Bound states of a network with three attractive vertices and two leads

The wires are AD, BE, BK, CK, DE, DG of length 1; AB, AC, CF, FH, GI, IJ, IL, JK of length 2. Half-infinite leads start at E and H. A continuous ψ has the energy ∫ψ′² + Σαψ(vertex)², with α = −1 at E and J; α = −1/2 at F; α = 0 at D; α = 1 at A, B, C, G, I and L; α = 2 at K; α = 3 at H. Count the levels λ = −κ² below the continuum, and bound them.

Bounds on λ and κ are rounded outwards (lower ones down, upper ones up), and for the supersolution κ coth κℓ is rounded down and κ/sinh κℓ up. Percentages and factors come from the printed bounds, and are rounded up.

For given vertex values, named after the vertices, the least energy is approached with ψ linear on the wires and nearly constant on the leads:

3A² + 7B²/2 + 3C² + 3D² + E² + F²/2 + 5G²/2 + 7H²/2 + 5I²/2 + 9K²/2 + 3L²/2 − AB − AC − 2AD − 2BE − 2BK − CF − 2CK − 2DE − 2DG − FH − GI − IJ − IL − JK
= (7/2)(H − F/7)² + (3/7)(F − 7C/6)² + (3/2)(L − I/3)² + (29/12)(C − 6A/29 − 12K/29)² + (E − B − D)² + (5/2)(G − 2D/5 − I/5)² + (67/30)(I − 6D/67 − 15J/67)² − (15/134)(J + 2D/5 + 67K/15)² + (84/29)(A − 29B/168 − 29D/84 − K/14)² + (811/336)(B − 394D/811 − 348K/811)² + (2778/4055)(D − 1519K/2778)² + (5237/926)K².

With one negative square, there is exactly one negative level.

Cutting every wire at its midpoint lowers all levels, and forcing ψ = 0 at a vertex's neighbours raises the lowest. Either way, each attractive vertex is left at the centre of a star, whose κ solves one equation.

vertex | cut star | pinned star
E | κ[1 + 2 tanh(κ/2)] = 1, κ ≤ 0.624 | unbound: Σ1/ℓ = 2 ≥ 1
F | κ[2 tanh(κ)] = 1/2, κ ≤ 0.522 | unbound: Σ1/ℓ = 1 ≥ 1/2
J | κ[2 tanh(κ)] = 1, κ ≤ 0.772 | unbound: Σ1/ℓ = 1 ≥ 1

So λ₁ ≥ −0.596. No pinned star binds, though the network does.

For given vertex values, the least energy plus κ²∫ψ² is a quadratic form. Its matrix Q has the diagonal α + κ×(leads) + Σκ coth κℓ and the off-diagonals −κ/sinh κℓ. At κ = 0.35, (κ coth κℓ, κ/sinh κℓ) is (1.040, 0.980) for ℓ = 1; (0.579, 0.462) for ℓ = 2. Rounded down and applied to (3, 5, 4, 5, 7, 4, 4, 1, 10, 50, 7, 3), Q gives

A: 3.198×3 − 0.462×(5 + 4) − 0.980×5 = 0.536
B: 3.659×5 − 0.462×3 − 0.980×(7 + 7) = 3.189
C: 3.198×4 − 0.462×(3 + 4) − 0.980×7 = 2.698
D: 3.120×5 − 0.980×(3 + 7 + 4) = 1.88
E: 1.430×7 − 0.980×(5 + 5) = 0.21
F: 0.658×4 − 0.462×(4 + 1) = 0.322
G: 2.619×4 − 0.980×5 − 0.462×10 = 0.956
H: 3.929×1 − 0.462×4 = 2.081
I: 2.737×10 − 0.462×(4 + 50 + 3) = 1.036
J: 0.158×50 − 0.462×(10 + 7) = 0.046
K: 4.659×7 − 0.980×(5 + 4) − 0.462×50 = 0.693
L: 1.579×3 − 0.462×10 = 0.117

Such a positive vector with no negative row (a supersolution) makes Q positive semidefinite, so λ₁ ≥ −0.1225. In general Q has one negative pivot for each level below −κ². Take the pivots from A to L.

At κ = 0.335 they are 3.18, 3.58, 3.11, 2.80, 0.767, 0.576, 2.10, 3.53, 2.62, 0.063, 0.333, 0.208, and at 0.334 the negative one is L's −0.10, so −0.11223 ≤ λ₁ ≤ −0.11155.

Against that upper bound, κ² of the deepest cut star overstates the binding energy by at most a factor of 5.4, and the supersolution, with κ set just above the numerical ground state's, overstates it by at most 9.9%.

With R the inverse of the zero-energy form's matrix, changing one α by −1/Rᵥᵥ makes that form singular, and a level passes through zero.

vertex | α | Rᵥᵥ | the count becomes
A | 1 | 0.6519 | 2 for α < about −0.534
B | 1 | 0.8442 | 2 for α < about −0.185
C | 1 | 0.4835 | 2 for α < about −1.07
D | 0 | 1.513 | 2 for α < about −0.661
E | −1 | 4.909 | 2 for α < about −1.20
F | −1/2 | 2.991 | 2 for α < about −0.834
G | 1 | 0.6336 | 2 for α < about −0.578
H | 3 | 0.3468 | 2 for α < about 0.116
I | 1 | 0.1768 | 2 for α < about −4.66
J | −1 | −4.818 | 0 for α ≥ about −0.792
K | 2 | 0.1768 | 2 for α < about −3.66
L | 1 | 0.6863 | 2 for α < about −0.457